Seven quantum particles joined as a network of 11 bonds: bounds from springs

Seven distinguishable particles of mass 1 move in the two-dimensional continuum at zero total momentum. They are bonded along 12, 13, 23, 24, 25, 26, 27, 34, 36, 37, 45, and H = Σpᵢ²/2mᵢ + Σ_bonds v(r), with ħ = 1. Bound the ground-state energy E for v = ln r and v = r⁴.

Bounds are rounded outwards (lower ones down, upper ones up), and the constants in their formulas in the safe direction. Percentages come from the printed numbers.

If the kinetic energy is at least Σap², with each p conjugate to its bond, then E is at least the sum of the lowest levels e(a) of ap² + v. The naive split divides each particle's 1/2m equally among its bonds. Any springs kr²/2 on the bonds give a split that wastes nothing: if their ground state has ⟨r²⟩ = D on a bond, then a = kD²/2 and p = Σₗ⟨rₗ·r⟩pₗ/⟨r²⟩ (optimized Hall–Post). In the tables D, a and e are rounded down in turn, and sums count each bond of a row. For k = 1 the normal modes' z = ω² solve (z − 2)²(z − 7)(z³ − 11z² + 35z − 31) = 0, and are 1.49, 2, 2, 3.43, 6.09, 7, so Σω = ΣD ≈ 11.01.
bonds | naive a | D | a
12, 26, 27 | 1/4 + 1/12 = 1/3 | 1.02404 | 0.52432
13, 36, 37 | 1/4 + 1/10 = 7/20 | 1.03885 | 0.53960
23 | 1/12 + 1/10 = 11/60 | 0.79560 | 0.31648
24 | 1/12 + 1/6 = 1/4 | 0.91792 | 0.42128
25 | 1/12 + 1/4 = 1/3 | 1.04013 | 0.54093
34 | 1/10 + 1/6 = 4/15 | 0.97343 | 0.47378
45 | 1/6 + 1/4 = 5/12 | 1.09585 | 0.60044

For v = ln r, scaling gives e(a) ≥ 0.526508 + (ln a)/2. The best springs obey k ∝ 1/D, solved by iteration (0.06 s) and rounded.
bond | naive e | e at k = 1 | tuned k | D | a | e
12 (×3) | −0.0228 | 0.2036 | 0.74 | 1.1792 | 0.5144 | 0.1941
13 (×3) | 0.0015 | 0.2180 | 0.73 | 1.1982 | 0.5240 | 0.2033
23 | −0.3218 | −0.0488 | 1 | 0.8724 | 0.3805 | 0.0433
24 | −0.1667 | 0.0942 | 0.85 | 1.0255 | 0.4469 | 0.1237
25 | −0.0228 | 0.2192 | 0.71 | 1.2242 | 0.5320 | 0.2109
34 | −0.1344 | 0.1530 | 0.8 | 1.0869 | 0.4725 | 0.1516
45 | 0.0887 | 0.2714 | 0.67 | 1.3039 | 0.5695 | 0.2450
Summing over bonds gives E ≥ −0.6209 (naive), 1.9538 (k = 1) and 1.9667 (tuned k). Parabolas α + 1.31 kr²/2 that touch v lie above it, so envelope theory gives Σα + Σω ≤ −5.4971 + 9.5987 × √1.31, and E ≤ 5.4892. A Gaussian with variances sD has ⟨H⟩ ≤ 2.3997/s + 5.5 ln s + 1.3762, so E ≤ 2.3145 at s = 0.436. Write it as exp(−ρ²/4s). Any function of this hyperradius ρ sees at most −0.79990∇² + 11 ln ρ − 11.819 in 12 dimensions, the operator that reproduces those terms, so E ≤ 2.2405.
Thus 1.9667 ≤ E ≤ 2.2405. Relative to ⟨T⟩ = 5.5, the three splits fall short by 52%, 5.2% and 5.0%, and the envelope misses by 59%. Tuning the springs closes 4% of the gap left at k = 1.

For v = r⁴, scaling gives e(a) ≥ 2.34482 a^(2/3). The best springs obey k ∝ D, solved by iteration (0.06 s) and rounded.
bond | naive e | e at k = 1 | tuned k | D | a | e
12 (×3) | 1.127 | 1.52466 | 0.95 | 1.05704 | 0.53073 | 1.53706
13 (×3) | 1.164 | 1.55414 | 0.96 | 1.07025 | 0.54980 | 1.57366
23 | 0.756 | 1.08894 | 0.76 | 0.84593 | 0.27192 | 0.98417
24 | 0.930 | 1.31772 | 0.87 | 0.96418 | 0.40439 | 1.28226
25 | 1.127 | 1.55669 | 0.96 | 1.06533 | 0.54476 | 1.56403
34 | 0.971 | 1.42504 | 0.92 | 1.01993 | 0.47851 | 1.43450
45 | 1.308 | 1.66887 | 1 | 1.11222 | 0.61851 | 1.70218
Summing over bonds gives E ≥ 11.965 (naive), 16.29366 (k = 1) and 16.29930 (tuned k). Parabolas α + 2.71 kr²/2 that touch v lie below it, so envelope theory gives Σα + Σω ≥ −4.395 + 10.649 × √2.71, and E ≥ 13.135. A Gaussian with variances sD has ⟨H⟩ ≤ 2.6625/s + 94.767 s², so E ≤ 16.552 at s = 0.241. Functions of its hyperradius see at most −0.88750∇² + 0.56409 ρ⁴ in 12 dimensions, so E ≤ 16.475.
Thus 16.29930 ≤ E ≤ 16.475. Relative to the best upper bound, the three splits fall short by 27%, 1.1% and 1.1%, and the envelope misses by 20%. Tuning the springs closes 3% of the gap left at k = 1.